Young-diagram inequalities for the SU(5) orthogonal-dimer chain

For each n ∈ ℤ, the sites aₙ, bₙ, cₙ and dₙ have five states (colours), P swaps two sites, and

H = Σₙ [4 [P(aₙ, bₙ) + P(aₙ, cₙ) + P(bₙ, dₙ) + P(cₙ, dₙ)] + P(bₙ, cₙ) + P(dₙ, aₙ₊₁)].

Bound the ground-state energy per cell, e, in exact rationals.

Bounds and percentage ranges are rounded outwards (lower ends down, upper ends up), but values after ≈ are rounded to the nearest. The gap and percentages come from the printed bounds.

Averaged over n, let x = ⟨P(aₙ, bₙ) + P(aₙ, cₙ) + P(bₙ, dₙ) + P(cₙ, dₙ)⟩/4, y = ⟨P(bₙ, cₙ)⟩ and z = ⟨P(dₙ, aₙ₊₁)⟩, so that e = 16x + y + z. A block here is two groups of sites, with one coupling inside each and one between them. The sum P(A) of all swaps in a group equals Σ(column − row) over the boxes of its Young diagram, which has at most five rows and is written by row lengths. The swaps across are P(A; B) = P(A ∪ B) − P(A) − P(B), and α⊗β → γ gives the diagrams of A, B and A ∪ B. A block's lowest level, averaged over its images under the lattice's symmetries, is a linear inequality on the means, and a linear program combines these.

Single bonds give x ≥ −1, y ≥ −1 and z ≥ −1, so e ≥ −16 − 1 − 1 = −18. Such blocks of three, four, five or six gain nothing in x, y and z alone.

Bring in the uncoupled p = ⟨P(bₙ, aₙ₊₁) + P(cₙ, aₙ₊₁) + P(dₙ, bₙ₊₁) + P(dₙ, cₙ₊₁)⟩/4, which must cancel in the end:
- 3P(b₁, c₁, a₂; d₁) − P(b₁, c₁, a₂) is least for [111]⊗[1] → [1111], at 3(−6 + 3) − (−3) = −6, tied with [21]⊗[1] → [211] and [3]⊗[1] → [31], so 6x − y + 3z − 2p ≥ −6.
- P(b₁, c₁, b₂, c₂; d₁, a₂) − P(d₁, a₂) is least for [1111]⊗[2] → [21111], at (−9 + 6 − 1) − 1 = −5, tied with [211]⊗[11] → [21111], [211]⊗[2] → [2211] and [22]⊗[2] → [222], so 4x − z + 4p ≥ −5.
Then e = (64/5)x + (2/5)(6x − y + 3z − 2p) + (1/5)(4x − z + 4p) + (7/5)y ≥ −64/5 − 12/5 − 1 − 7/5 = −88/5 = −17.6. An optimal point is x = −1, y = −1, z = −3/5, p = −2/5.

Bring in the uncoupled q = ⟨P(aₙ, dₙ)⟩ and r = ⟨P(aₙ, aₙ₊₁) + P(dₙ, dₙ₊₁)⟩/2, which must cancel in the end:
- 4P(a₁, b₁, c₁, a₂; d₁) − P(a₁, b₁, c₁, a₂) is least for [1111]⊗[1] → [11111], at 4(−10 + 6) − (−6) = −10, tied with [211]⊗[1] → [2111], [31]⊗[1] → [311] and [4]⊗[1] → [41], so 6x − y + 4z − 2p + 4q − r ≥ −10.
- P(a₁, b₁, c₁, b₂; d₁, a₂) − P(d₁, a₂) is least for [1111]⊗[2] → [21111], at (−9 + 6 − 1) − 1 = −5, tied with [211]⊗[11] → [21111], [211]⊗[2] → [2211] and [22]⊗[2] → [222], so 3x − z + 3p + q + r ≥ −5.
- P(d₁, b₂, c₂, a₃; a₂, d₂) − P(a₂, d₂) is least for [1111]⊗[2] → [21111], at (−9 + 6 − 1) − 1 = −5, tied with [211]⊗[11] → [21111], [211]⊗[2] → [2211] and [22]⊗[2] → [222], so 4x + 2z − q + 2r ≥ −5.
- 2P(a₁, d₁; b₁) − P(a₁, d₁) is least for [11]⊗[1] → [111], at 2(−3 + 1) − (−1) = −3, tied with [2]⊗[1] → [21], so 4x − q ≥ −3.
Then e = (96/11)x + (3/11)(6x − y + 4z − 2p + 4q − r) + (2/11)(3x − z + 3p + q + r) + (1/22)(4x + 2z − q + 2r) + (27/22)(4x − q) + (14/11)y ≥ −96/11 − 30/11 − 10/11 − 5/22 − 81/22 − 14/11 = −193/11 ≈ −17.5455. An optimal point is x = −1, y = −1, z = −6/11, p = −4/11, q = −1, r = −5/11.

All two-group blocks of up to six among seven consecutive sites (ordered a₁, b₁, c₁, d₁, a₂, …), with 11 unknowns, give e ≥ −35/2 = −17.5 from 6 inequalities, a separate certificate that is not printed. The uncoupled p, q and r were picked with hindsight, by trying subsets of the means in this program's certificate.

From above, take products of antisymmetrized blocks. A swap is −1 inside one, and between blocks its mean is the chance of equal colours. Periods of 1, 2 and 3 cells were searched.
- Single sites, repeated every cell: give colour 1 to a₁, colour 2 to b₁, colour 3 to c₁ and colour 4 to d₁. Then x = 0, y = 0 and z = 0, so e ≤ 0.
- Pairs, repeated every cell: antisymmetrize a₁b₁ in colours {1, 2} and c₁d₁ in colours {3, 4}. Then x = (−2×1 + 2×0)/4 = −1/2, y = 0 and z = 0, so e ≤ −8.
- Up to five sites, repeated every two cells: antisymmetrize a₁b₁c₁d₁ in colours {1, 2, 3, 4} and a₂b₂c₂d₂ in colours {1, 2, 3, 5}. Then x = −1, y = −1 and z = 3/16, so e ≤ −269/16 = −16.8125.

Numerically, weighted clusters of 7 sites certify e ≥ −17.098 (0.2 s for the best cluster tried), and a matrix-product state of bond dimension 32 certifies e ≤ −16.910 (17 s). The gap between the rational bounds −35/2 (from all two-group blocks) and −269/16 is 0.688, about 3.4% of the best upper bound's depth below the infinite-temperature energy of 3.6. By the numerical bounds, the rational lower bound's own error is 58 to 86% of that gap.

The matrix-product state has x = −0.9961, y = −1.0000, z = 0.0275, p = 0.1447, q = −0.9894 and r = 0.1649 (uncertified). Its excess over −193/11, which includes its own error, is the sum of each inequality's slack times its multiplier:

inequality | slack | multiplier | product
x ≥ −1 | 0.0039 | 96/11 | 0.0340
6x − y + 4z − 2p + 4q − r ≥ −10 | 0.7215 | 3/11 | 0.1968
3x − z + 3p + q + r ≥ −5 | 1.5938 | 2/11 | 0.2898
4x + 2z − q + 2r ≥ −5 | 2.3898 | 1/22 | 0.1086
4x − q ≥ −3 | 0.0050 | 27/22 | 0.0061
y ≥ −1 | 0.0000 | 14/11 | 0.0000

These products, from the rounded means, add up to 0.6353.